Weighted clusters for the spin-1 Heisenberg model on the maple-leaf lattice, J = (1, 1, 1)

Spins 1 sit on the infinite maple-leaf lattice (3⁴.6). Its 2D cell has six sites (A1 to A6), and A4(0,−1) is A4 shifted by (0,−1) cells. Each cell's 15 bonds form three symmetry classes:
class 1, J₁ = 1: A1–A2, A1–A5, A2–A5, A3–A4, A3–A6, A4–A6 (making triangles)
class 2, J₂ = 1: A1–A4(0,−1), A2–A6, A3–A5(−1,0) (making dimers)
class 3, J₃ = 1: A1–A3(1,0), A1–A6(0,−1), A2–A3, A2–A4(0,−1), A4–A5(−1,0), A5–A6 (making hexagons)
H = Σ J Sᵢ·Sⱼ counts each bond once, with ħ = 1. Bound the ground-state energy per site, e.

Bounds are rounded outwards (lower ones down, upper ones up). Unless stated otherwise, gaps and percentages come from the printed numbers.

Let c₁, c₂, c₃ be the means of ⟨S·S⟩ over each class. Then e = c₁ + 0.5 c₂ + c₃. Adding angular momenta shows 2c₁ + 2c₃ ≥ −5 on a four-arm star (A1, A2, A5, A3(1,0), A6(0,−1)) and c₁ + c₂ + c₃ ≥ −3 on a triangle (A1, A5, A3(1,0)). Multiplying by 0.25 and 0.5 and summing gives e ≥ −2.7500.

Any state bounds e from above. These repeat a unit along the given cell vectors, perhaps with commuting or disjoint gates on top, so that interval arithmetic can evaluate them on the infinite lattice.
optimized unit | repeated by | e ≤
18 unentangled spins | (1,2) (1,−1) | −1.3660
18 spins with 45 commuting gates exp(−iθSᶻSᶻ), one a bond, in local axes | (1,2) (1,−1) | −1.6298
one 10-site and one 8-site cluster | (1,2) (1,−1) | −1.5760
one 10-site and one 8-site cluster joined by five 3-site gates | (1,2) (1,−1) | −1.6555

For Anderson's cluster bound, spread one cell's total couplings, 6 for c₁, 3 for c₂ and 6 for c₃, over the matching terms in a cluster, to make an operator W. Averaged over its symmetry copies, ⟨W⟩ = 6e in the ground state, so e ≥ λ/6 for its lowest eigenvalue λ. The weights can be tuned, and other terms added with weights that cancel over equivalent places, since neither changes that average. These are six of 44 clusters tried with tuned weights, each the best trade-off of bound and simplicity in its size range, except III, picked as a weaker contrast:
I, A1 with three of its five neighbours: A1, A3(1,0), A5, A2
II, A1 with four of its five neighbours: A1, A3(1,0), A5, A2, A6(0,−1)
III, a class-1 triangle with three of its six neighbours: A1, A2, A5, A6, A3(1,0), A4(0,−1)
IV, A1 with its five neighbours and one further site: A1, A3(1,0), A5, A2, A4(0,−1), A6(0,−1), A6
V, a class-2 bond with its six neighbours: A1, A4(0,−1), A2, A6(0,−1), A5, A3(0,−1), A3(1,0), A5(−1,−1)
VI, a class-2 bond with its six neighbours and two further sites: A1, A4(0,−1), A2, A6(0,−1), A5, A3(0,−1), A3(1,0), A5(−1,−1), A4(1,0), A1(−1,−1)

The table has certified lower bounds on e, with the number of free weights in brackets. The gap is from a row's best bound to the best trial state's energy, relative to that energy's magnitude, 1.6555.
cluster | sites | bonds by class | equal weights | tuned weights | added pair terms | added four-site terms | gap | seconds
I | 4 | 3+1+1 | −2.9896 | −2.3078 (2) | −2.2264 (4) | none free | 34% | <0.1
II | 5 | 3+1+2 | −2.6983 | −2.1369 (3) | −2.0584 (6) | none free | 24% | 0.1
III | 6 | 3+3+3 | −2.1903 | none free | none free | none free | 32% | <0.1
IV | 7 | 4+3+4 | −2.1511 | −1.9133 (8) | −1.8832 (24) | −1.8726 (54) | 13% | 1
V | 8 | 6+3+4 | −2.2430 | −1.8784 (4) | −1.8697 (10) | −1.8681 (13) | 13% | 0.9
VI | 10 | 8+3+6 | −2.0201 | −1.8669 (6) | −1.8474 (18) | not run | 12% | 23
On VI, tuned weights close 42% of the gap from −2.0201 and added pair terms 5.3%. The 5 sites of II beat the 6 of III by 0.1319.

Number the sites of V from 1 to 8. Each row's terms share its weight evenly.
for | terms | equal weight | mean in a ground state of that W | tuned weight
c₁ | 1–3, 2–4 | 2 | −0.885 | 3.1
c₁ | 1–5, 2–6 | 2 | 0.858 | 2.1
c₁ | 3–5, 4–6 | 2 | −1.407 | 0.8
c₂ | 1–2 | 1 | 0.603 | 2.1
c₂ | 5–7, 6–8 | 2 | −1.397 | 0.9
c₃ | 1–4, 2–3 | 3 | −1.339 | 3.5
c₃ | 1–7, 2–8 | 3 | −1.460 | 2.5
Equal weights let c₁ be −1.407 on 3–5 but 0.858 on the equivalent 1–5. Tuning gives these two terms the weights 0.40 and 1.1, and both means become −0.634 in a mixture of the tuned W's lowest states. For total Sᶻ = 0, 1, 2, 3, 4, W's lowest levels are −11.2742, −11.2742, −11.2742, −11.0814, −10.7547, and no other sector goes below the least of them. With these rounded weights, interval Cholesky factorization proves W ≥ −11.2742, so e ≥ −1.8791. The table's −1.8784 comes from a separate certificate, with the weights tuned to seven decimals.

That optimum still tells apart operators that the lattice makes equivalent. Added terms equalize the sets (a), (b) and (c) in turn, each the best of up to four tried, using four of the six further free weights.
set | added terms | mean just before its turn | weight
(a) | (S·S)² on 1–2 | 1.250 | 0.23
(a) | (S·S)² on 5–7, 6–8 | 1.068 | −0.23
(b) | (S·S)² on 1–3, 2–4 | 1.613 | 0.25
(b) | (S·S)² on 1–5, 2–6 | 1.555 | −0.33
(b) | (S·S)² on 3–5, 4–6 | 1.579 | 0.08
(c) | (S·S)² on 1–6, 2–5 | 1.039 | 0.92
(c) | (S·S)² on 3–7, 4–8 | 1.017 | −0.92
The seven earlier weights are now 3.08, 2.11, 0.81, 1.87, 1.13, 3.24, 2.76. With this rounding, W ≥ −11.2189, so e ≥ −1.8699, a gain of 0.0092. With unrounded weights, the three steps bring 71%, 9% and 20% of the gain. The table's −1.8697 comes from a separate certificate, with all ten free weights tuned to seven decimals.

The best lower bound is the table's entry for VI with added pair terms, whose certificate isn't printed. So −1.8474 ≤ e ≤ −1.6555, which is 0.2895 to 0.4814 below the unentangled state's −1.3660. Diagonalizing 12 sites with periods (1,2) (1,0) gives an uncertified −1.6527, which the upper bound rules out for the infinite lattice.
uncertified mean | optimum of cluster VI | best trial state | difference × coefficient in e
c₁ | −0.6154 | −0.6186 | −0.0032
c₂ | −0.0192 | −0.0499 | −0.0154
c₃ | −1.2223 | −1.0120 | 0.2103
The last column adds up to 0.1917, which differs from cluster VI's gap of 0.1919 owing to rounding.

Retuning cluster V, without added terms, at other values of J₃ gives these bounds, beside its uncertified means:
J₃ | e ≥ | c₁ | c₂ | c₃
0.25 | −1.3797 | −0.72 | −1.38 | 0.12
0.5 | −1.4224 | −0.73 | −0.93 | −0.45
0.75 | −1.6012 | −0.69 | −0.38 | −0.95
1.25 | −2.2008 | −0.58 | 0.11 | −1.34
1.5 | −2.5430 | −0.54 | 0.17 | −1.39
2 | −3.2529 | −0.49 | 0.23 | −1.44
Used as a trial state at another J₃, the original ground state has energy e + (c₃)(J₃ − 1), which can't be below that row's bound. Since e ≤ −1.6555, J₃ = 2 gives c₃ ≥ (−3.2529 + 1.6555)/1 ≥ −1.598 and J₃ = 0.5 gives c₃ ≤ (−1.4224 + 1.6555)/(−0.5) ≤ −0.466.